Ground-state energy of a 2:1:1 mixture of point ions with Z = 3, 4 and 12 in 2 dimensions

Classical point ions of the species P, Q and R, with charges Z = 3, 4 and 12, fill a plane in the proportions 2:1:1. The pair energy is Z_i Z_j/r. A rigid background of charge density −1 neutralizes them, so a formula unit takes the area 22. Bound E₀, the infimum of the energy per formula unit P₂QR over all periodic arrangements, with any cell.

Bounds are rounded outwards (lower ones down, upper ones up). Gaps and other differences come from the printed bounds.

Write 1/r = ∫ exp(−τr²) dτ/√(πτ). Each Gaussian is nonnegative and so is its transform, so it contributes at least the larger of 0 and ½[22π/τ − 178], from the mean density and ΣZ² = 178, before the background removes the first term. They cross at τ = (11/89)π. Integrating gives Onsager's smearing bound, E₀ ≥ −2 × 178 × √(11/89) ≥ −125.16.

Neutral crystals can coexist as thick slabs, and their energies add. The table gives Ewald energies per particle. It has the pure crystals and the best compounds tried (overall or for this composition), whose free parameters are tuned within a range.
formula | structure type | if unmixed | change | value, at most
P | triangular | – | – | −10.18713
Q | triangular | – | – | −15.68412
R | triangular | – | – | −81.49711
PR | checkerboard | −45.84212 | −0.19 | −46.02779
PQR | three-sublattice | −35.78945 | −0.084 | −35.87343
P₂R | double rows (b/a = 2.63) | −33.95712 | −0.22 | −34.17408
P₂R | centred honeycomb | −33.95712 | −0.13 | −34.08683
Q₂R | double rows (b/a = 2.7) | −37.62178 | −0.15 | −37.77427
P₄R | squares in squares | −24.44913 | −0.15 | −24.60392
Q₄R | squares in squares | −28.84672 | −0.12 | −28.96707
The lowest combination with the right composition is (1/2) P₂R + (1/4) P₄R + (1/4) Q₄R, with E ≤ −118.224. Here P₂R is c2mm with a = 3.700 and b/a = 2.63, P at (0, 0.288), R at (0, 0). Here P₄R is p4mm with a = 4.899, R at (0, 0), P at (0.228, 1/2). Here Q₄R is p4mm with a = 5.292, R at (0, 0), Q at (0.218, 1/2).

More generally, replace each pair energy by a smooth h_ij(r) that is no larger. If the matrix of Fourier transforms ĥ_ij(k) is positive semidefinite, the sum of h over all pairs and self-pairs is a sum of squares over k, so keeping k = 0 alone gives E₀ ≥ [Σ n_i n_j ∫(h_ij − v_ij)/22 − Σ n_i h_ii(0)]/2, where n = 2, 1, 1 and v_ij is the true pair energy. A semidefinite program takes h_ij as a Gaussian-smoothed pair energy plus a polynomial in r² times a Gaussian, and interval arithmetic verifies it. Its dual is the relaxed optimum, a set of neighbour shells (uncertified, and counted only above 0.02 neighbours) that no crystal need have. The table has the nearest shell of the pairs with R. Gaps are relative to the size of the upper bound.
method | R around P | R around Q | R around R | lower bound | gap | seconds (per Gaussian width)
Gaussians | – | – | – | −125.16 | 5.9% | –
degree 3 | 2.75 at 2.85 | 3.08 at 3.03 | 1.89 at 4.03 | −118.621 | 0.34% | 0.4
degree 7 | 2.67 at 2.78 | 2.73 at 2.93 | 0.54 at 3.80 | −118.368 | 0.12% | 0.8
degree 15 | 2.62 at 2.77 | 2.78 at 2.92 | 0.32 at 3.73 | −118.349 | 0.11% | 1.5
degree 25 | 2.62 at 2.77 | 2.78 at 2.91 | 0.32 at 3.72 | −118.348 | 0.10% | 2.9
So −118.348 ≤ E₀ ≤ −118.224. For comparison, P₂R has 2 P around P at 1.99, 3 R around P at 2.77–2.80 and 2 R around R at 3.70; P₄R has 2 P around P at 1.88, 2 R around P at 2.69 and 4 R around R at 4.90; Q₄R has 2 Q around Q at 2.11, 2 R around Q at 2.89 and 4 R around R at 5.29.

Do the species mix? For one species with Z = 1 at density 1, the same method proves an energy ε of at least −1.9605158 per particle. By scaling, a fully separated state, whatever its crystals, has E ≥ Σ n Z^(3/2) ε ≥ −117.556, and the pure crystals above give E ≤ −117.555. The combination above is lower, so mixing saves between 0.668 and 0.793 per formula unit.